The 0–0 Franck–Condon factor for ⁸⁰Se³⁵Cl → ⁸⁰Se³⁵Cl⁺

In the photoionization of ⁸⁰Se³⁵Cl, each electronic state has a vibrational Hamiltonian H = −B d²/dρ² + V on ρ = r/rₑ > 0, where r is the bond length and z = 1 − 1/ρ. In cm⁻¹, for the reduced mass 24.325 u, without rotation or electron spin:

⁸⁰Se³⁵Cl (²Π): rₑ = 2.143 Å, B = 0.1509, V = 322500z² − 424000z³ − 412000z⁴ − 1285000z⁵ + 23000000z⁶, fitted to CCSD(T)/def2-TZVPP energies from 1.94 to 2.45 Å.
⁸⁰Se³⁵Cl⁺ (³Σ⁻): rₑ = 2.046 Å, B = 0.1656, V = 407300z² − 552000z³ − 766000z⁴ − 2007000z⁵ + 41000000z⁶, fitted to CCSD(T)/def2-TZVPP energies from 1.86 to 2.32 Å.

Outside those ranges each V is only made to keep a single well. These rounded numbers define the problem. Use energy bounds to enclose q, the squared overlap in r of the two exact ground states. All claims are about this model, not about experiment.

Bounds, including any figure marked "at least", are rounded outwards (lower ones down, upper ones up), with Eckart's ε − L and α rounded up, and β − L down. Percentages, ratios and ⟨V⟩ (as ε less the kinetic energy) come from the printed numbers, but ε − L for several functions does not.

If a trial state has energy ε, and L ≤ E₀ and ε < β ≤ E₁, then Eckart's inequality limits its angle α from the ground state: sin²α ≤ (ε − L)/(β − L), in radians. A better L is Temple's, ε − σ²/(β − ε), where σ² is the energy variance. Kratzer's potential D(z − η)² supplies a first L, and β, through its levels D(1 − η)²(1 − g/n²), with g = D/B and n = v + ½ + √(g + ¼).

For ⁸⁰Se³⁵Cl, V ≥ 247700z² (g = 1641500) gives L = 193.2, and V ≥ 249000(z − 0.0007)² − 1 gives β = 578.7. The state ρ^1459 exp(−1457ρ) has kinetic energy 0.1509·1457²/2917 = 109.818 and ⟨V⟩ ≈ 110.331, so ε ≤ 220.149. Then sin²α ≤ 27.0/385.5, and α ≤ 0.268. Its energy variance is 44.38, so Temple's bound is L = 220.024, which gives sin²α ≤ 0.125/358.6 and α ≤ 0.0187. On a grid, uncertified, α = 0.0051.

For ⁸⁰Se³⁵Cl⁺, V ≥ 314280z² (g = 1897800) gives L = 228.0, and V ≥ 317000(z − 0.0008)² − 1 gives β = 684.1. The state ρ^1565.02 exp(−1563ρ) has kinetic energy 0.1656·1563²/3129.04 = 129.291 and ⟨V⟩ ≈ 129.836, so ε ≤ 259.127. Then sin²α ≤ 31.2/456.1, and α ≤ 0.265. Its energy variance is 60.95, so Temple's bound is L = 258.983, which gives sin²α ≤ 0.144/425.1 and α ≤ 0.0185. On a grid, uncertified, α = 0.0051.

In r the trial states decay as exp(−679.88801r) and exp(−763.92962r), and peak at 2.1459 and 2.0486 Å. With I(n, k) = Γ(n)/kⁿ their overlap is

I(3025.02, 1443.81763)/√(I(2919, 1359.77602)·I(3131.04, 1527.85924)) ≈ 0.44321 ≈ cos 1.11162.

Angles between states obey the triangle inequality, so with Temple's bounds the exact states are 1.11162 ± 0.0372 apart, and 0.167 ≤ q ≤ 0.227. The table's later rows mix in neighbouring powers of ρ, equally on both sides, and θ is the angle between the two trial states.

functions | L from | ε − L of ⁸⁰Se³⁵Cl | α of ⁸⁰Se³⁵Cl | ε − L of ⁸⁰Se³⁵Cl⁺ | α of ⁸⁰Se³⁵Cl⁺ | θ | q | width/0.196981 | time
1 | Kratzer | 27.0 | 0.268 | 31.2 | 0.265 | 1.1116 | [0.00, 0.71] | 360% | –
1 | Temple | 0.125 | 0.0187 | 0.144 | 0.0185 | 1.11162 | [0.167, 0.227] | 30% | 6 ms
3 | Temple | 0.124 | 0.0186 | 0.144 | 0.0185 | 1.11162 | [0.167, 0.227] | 30% | 9 ms
5 | Temple | 4.65×10⁻⁵ | 0.000361 | 5.37×10⁻⁵ | 0.000356 | 1.1109581 | [0.1963, 0.1976] | 0.66% | 10 ms
7 | Temple | 1.12×10⁻⁶ | 5.59×10⁻⁵ | 1.79×10⁻⁶ | 6.49×10⁻⁵ | 1.1109459 | [0.19687, 0.19707] | 0.10% | 20 ms
9 | Temple | 1.24×10⁻⁸ | 5.89×10⁻⁶ | 1.15×10⁻⁸ | 5.21×10⁻⁶ | 1.11094526 | [0.196962, 0.196981] | 0.0096% | 30 ms

Three functions gain almost nothing over one. From 1 to 9 functions the sum of Temple's two gaps shrinks 1.1×10⁷-fold, but that of the angles, which go as their square roots, only 3400-fold. In the last row ⁸⁰Se³⁵Cl contributes 53% of the total. Harmonic states exp(−a(r − rₑ)²/2), with a₁ = 318.329 and a₂ = 374.641 Å⁻² and centres 0.097 Å apart, would give q = [2√(a₁a₂)/(a₁ + a₂)]·exp(−0.097²a₁a₂/(a₁ + a₂)) ≈ 0.197387, too high by at least 0.00040. In the Franck–Condon approximation, at least 80.3% of the transitions leave ⁸⁰Se³⁵Cl⁺ vibrationally excited. The nine functions put the zero-point energies in [220.11464, 220.11465] and [259.08760, 259.08761], so it changes by an amount in [38.97295, 38.97297] cm⁻¹.

Gaps and ratios use the printed bounds unless stated. Intermediate decimals and uncertified values are each rounded from full precision.